Whole electrons as constraints: the bromomethyl cation (H₂CBr⁺) as the C–Br bond stretches, (8e, 8o)

The model geometry is planar C2v, with these bond lengths in Å: C–Br 1.74; each C–H 1.10. Angle: H1–C–H2 121°. From there C–Br is set to r = 1.74, 2.5, 3 and 3.5 Å, the pieces moving rigidly. At each point H is the Coulomb Hamiltonian of 8 electrons in the 8 active orbitals of a ¹A₁ CASSCF/cc-pVDZ solution, with 17 inner orbitals (9 a₁, 1 a₂, 3 b₁, 4 b₂) kept full. This finite model is defined by its integrals in double precision, and its lower bounds say nothing about the continuum.

The active orbitals are rotated to diagonalize their Löwdin population on one side of the bond, A (C, H1 and H2), assigned to A if that exceeds ½, and made natural within each side. At 3.5 Å, A has orbitals 1, 2, 3, 4, 5 and 6 of these (C2v labels):
1 (b₂): σ(C–H); C 2p 61%, H 1s 37%
2 (a₁): σ(C–H); C 2s 58%, H 1s 35%
3 (a₁): on C; C 2p 82%, C 2s 16%
4 (b₁): C 2pπ
5 (b₂): σ*(C–H); H 1s 60%, C 2p 36%
6 (a₁): σ*(C–H); H 1s 57%, C 2s 25%
7 (b₁): Br 4pπ
8 (a₁): Br 4p

E(r) is H's lowest singlet eigenvalue, in millihartree (mEh) from −2611.156 hartree, and the stretching energy is E(3.5 Å) − E(1.74 Å). Do the density-matrix lower bounds share out fractions of an electron, and what does it buy to forbid that?

Energy bounds are rounded outwards (lower ones down, upper ones up). The gaps and percentages that follow come from the printed numbers.

⟨H⟩ is linear in the one- and two-electron density matrices (the moments), so its minimum under conditions that every state obeys is a lower bound, here certified in interval arithmetic. The minimizing moments are called the optimum. With annihilators a, occupations n = a†a and their total N, ⟨B†B⟩ ≥ 0 for any linear combination B of monomials aa (D), a†a† (Q) or a†a (G). For aaa (T1) or a†aa (T2), the three-electron terms cancel in ⟨B†B + BB†⟩ ≥ 0. The moments are spin-invariant, and obey the sum rules ⟨X(N − 8)⟩ = ⟨XS_z⟩ = 0 for X = 1 or a†a.

A count K, meaning a sum of occupations with integer coefficients, has integer eigenvalues, so ⟨(K − j)(K − j − 1)⟩ ≥ 0 for every whole j. This cut is linear in the moments. It says that if ⟨K⟩ has the fractional part f, then K's variance is at least f(1 − f), where G only asks for 0.

Full CI gives a numerically exact trial state Ψ, and a stretching energy of 178.562 mEh. Each lower bound below is followed by its gap to the trial energy, as a share of that. N_A counts the active electrons on A, and is listed by its mean and variance (rounded and uncertified). A ! marks a variance that no state could have.
r | E ≤ | N_A in Ψ | E ≥ by DQG | its N_A | E ≥ by DQG+T1+T2 | its N_A
1.74 Å | 0.218 | 5.457, 0.562 | −15.60 (8.9%) | 5.464, 0.535 | −0.310 (0.30%) | 5.458, 0.557
2.5 Å | 105.54 | 5.298, 0.321 | 78.8 (15%) | 5.351, 0.257 | 101.45 (2.3%) | 5.330, 0.283
3 Å | 159.19 | 5.149, 0.166 | 127.4 (18%) | 5.298, 0.121 ! | 152.03 (4.0%) | 5.268, 0.130 !
3.5 Å | 178.78 | 5.043, 0.049 | 142.8 (20%) | 5.255, 0.029 ! | 169.09 (5.4%) | 5.211, 0.034 !
So at 3.5 Å, DQG and DQG+T1+T2 share the charge between the sides as no state or mixture of states could.

At 3.5 Å, Ψ has the leading weights |22100021⟩ 0.922, |22200020⟩ 0.040, |11101121⟩ 0.0056, |20120021⟩ 0.0049 (digits are occupations), and the mean occupations 1.98, 1.97, 1.03, 0.02, 0.02, 0.02, 1.99, 0.97. The DQG optimum has 1.96, 1.96, 1.05, 0.23, 0.03, 0.03, 1.44, 1.30. Another singlet lies within 1 mEh of Ψ, so a difference in occupations need not be an error. A search over coefficients 0 and ±1 now adds, at first one at a time, cuts that are violated by over 0.001 (n with no arrow counts both spins). Each line describes the optimum under the cuts above it, only the first few are shown, and a sum marked ≈ was taken before rounding. From DQG, each line's cut is the best of up to six tried, except an opening one for N_A.

From DQG, where E ≥ 142.8:
K = N_A = n₁ + n₂ + n₃ + n₄ + n₅ + n₆ has the mean 5.255 and the variance 0.029, below 0.255×0.745 = 0.190 (in Ψ, 5.043 and 0.049). Imposing ⟨(K − 5)(K − 6)⟩ ≥ 0 gives E ≥ 157.3, with 40% of the gap closed.
K = n₃ + n₇ + n₈ has the mean 3.937 and the variance 0.031, below 0.937×0.063 = 0.059 (in Ψ, 3.991 and 0.012). Imposing ⟨(K − 3)(K − 4)⟩ ≥ 0 gives E ≥ 157.8, with 42% of the gap closed so far.
K = n₂↑ + n₄↑ + n₆↑ has the mean 1.0346 and the variance 0.0256, below 0.0346×0.9654 = 0.0334 (in Ψ, 1.0065 and 0.0109). Imposing ⟨(K − 1)(K − 2)⟩ ≥ 0 gives E ≥ 158.0, with 42% of the gap closed so far.

From DQG+T1+T2, where E ≥ 169.09:
K = N_A = n₁ + n₂ + n₃ + n₄ + n₅ + n₆ has the mean 5.211 and the variance 0.034, below 0.211×0.789 = 0.166 (in Ψ, 5.043 and 0.049). Imposing ⟨(K − 5)(K − 6)⟩ ≥ 0 gives E ≥ 176.29, with 74% of the gap closed.
K = n₃ + n₇ + n₈ has the mean 3.9631 and the variance 0.0269, below 0.9631×0.0369 = 0.0355 (in Ψ, 3.9914 and 0.0125). Imposing ⟨(K − 3)(K − 4)⟩ ≥ 0 gives E ≥ 176.47, with 76% of the gap closed so far.

At 2.5 Å, the orbitals are 1 [σ(C–H), a₁], 2 [σ(C–H), b₂], 3 [on C, a₁], 4 [C 2pπ, b₁], 5 [σ*(C–H), b₂], 6 [σ*(C–H), a₁], 7 [Br 4pπ, b₁] and 8 [Br 4p, a₁], with the first 6 on A. Ψ has the leading weights |22100021⟩ 0.480, |22110011⟩ 0.176, |22200020⟩ 0.136, |22010012⟩ 0.123, and the mean occupations 1.98, 1.98, 0.98, 0.33, 0.02, 0.02, 1.68, 1.03. The DQG optimum has 1.96, 1.97, 0.96, 0.41, 0.03, 0.03, 1.60, 1.05.

From DQG, where E ≥ 78.8:
K = n₁↑ + n₄↑ + n₆↑ has the mean 1.2002 and the variance 0.1515, below 0.2002×0.7998 = 0.1601 (in Ψ, 1.1636 and 0.1423). Imposing ⟨(K − 1)(K − 2)⟩ ≥ 0 gives E ≥ 79.1, with 1.1% of the gap closed.
K = n₃↑ + n₄↑ + n₇↑ + n₈↑ − n₄↓ has the mean 1.8035 and the variance 0.1516, below 0.8035×0.1965 = 0.1579 (in Ψ, 1.8385 and 0.1401). Imposing ⟨(K − 1)(K − 2)⟩ ≥ 0 gives E ≥ 79.2, with 1.5% of the gap closed so far.
K = n₃↑ + n₇↑ + n₈↑ has the mean 1.8009 and the variance 0.1532, below 0.8009×0.1991 = 0.1595 (in Ψ, 1.8385 and 0.1381). Imposing ⟨(K − 1)(K − 2)⟩ ≥ 0 gives E ≥ 79.4, with 2.2% of the gap closed so far.

The lower bounds after up to 29 such cuts each (at most 12 a round), with the share of each gap that the cut for N_A alone closes, and that all of them close (– if the search found none violated by over 0.001 at the start, or there was no gap):
r | DQG and cuts | N_A alone | all cuts | DQG+T1+T2 and cuts | N_A alone | all cuts
1.74 Å | −15.22 (8.6%) | – | 2.4% | −0.310 (0.30%) | – | –
2.5 Å | 79.4 (15%) | – | 2.2% | 101.45 (2.3%) | – | –
3 Å | 132.1 (15%) | 12% (E ≥ 131.2) | 15% | 153.93 (2.9%) | 25% (E ≥ 153.81) | 27%
3.5 Å | 158.1 (12%) | 40% (E ≥ 157.3) | 43% | 176.47 (1.3%) | 74% (E ≥ 176.29) | 76%

At 3.5 Å, DQG with cuts (4.1 s, the whole search included) is still looser than DQG+T1+T2 without (1.5 s). In this orbital space the stretching energy is at least 142.8 − 0.218 = 142.582 mEh by DQG, and at least 176.47 − 0.218 = 176.252 by DQG+T1+T2 and cuts.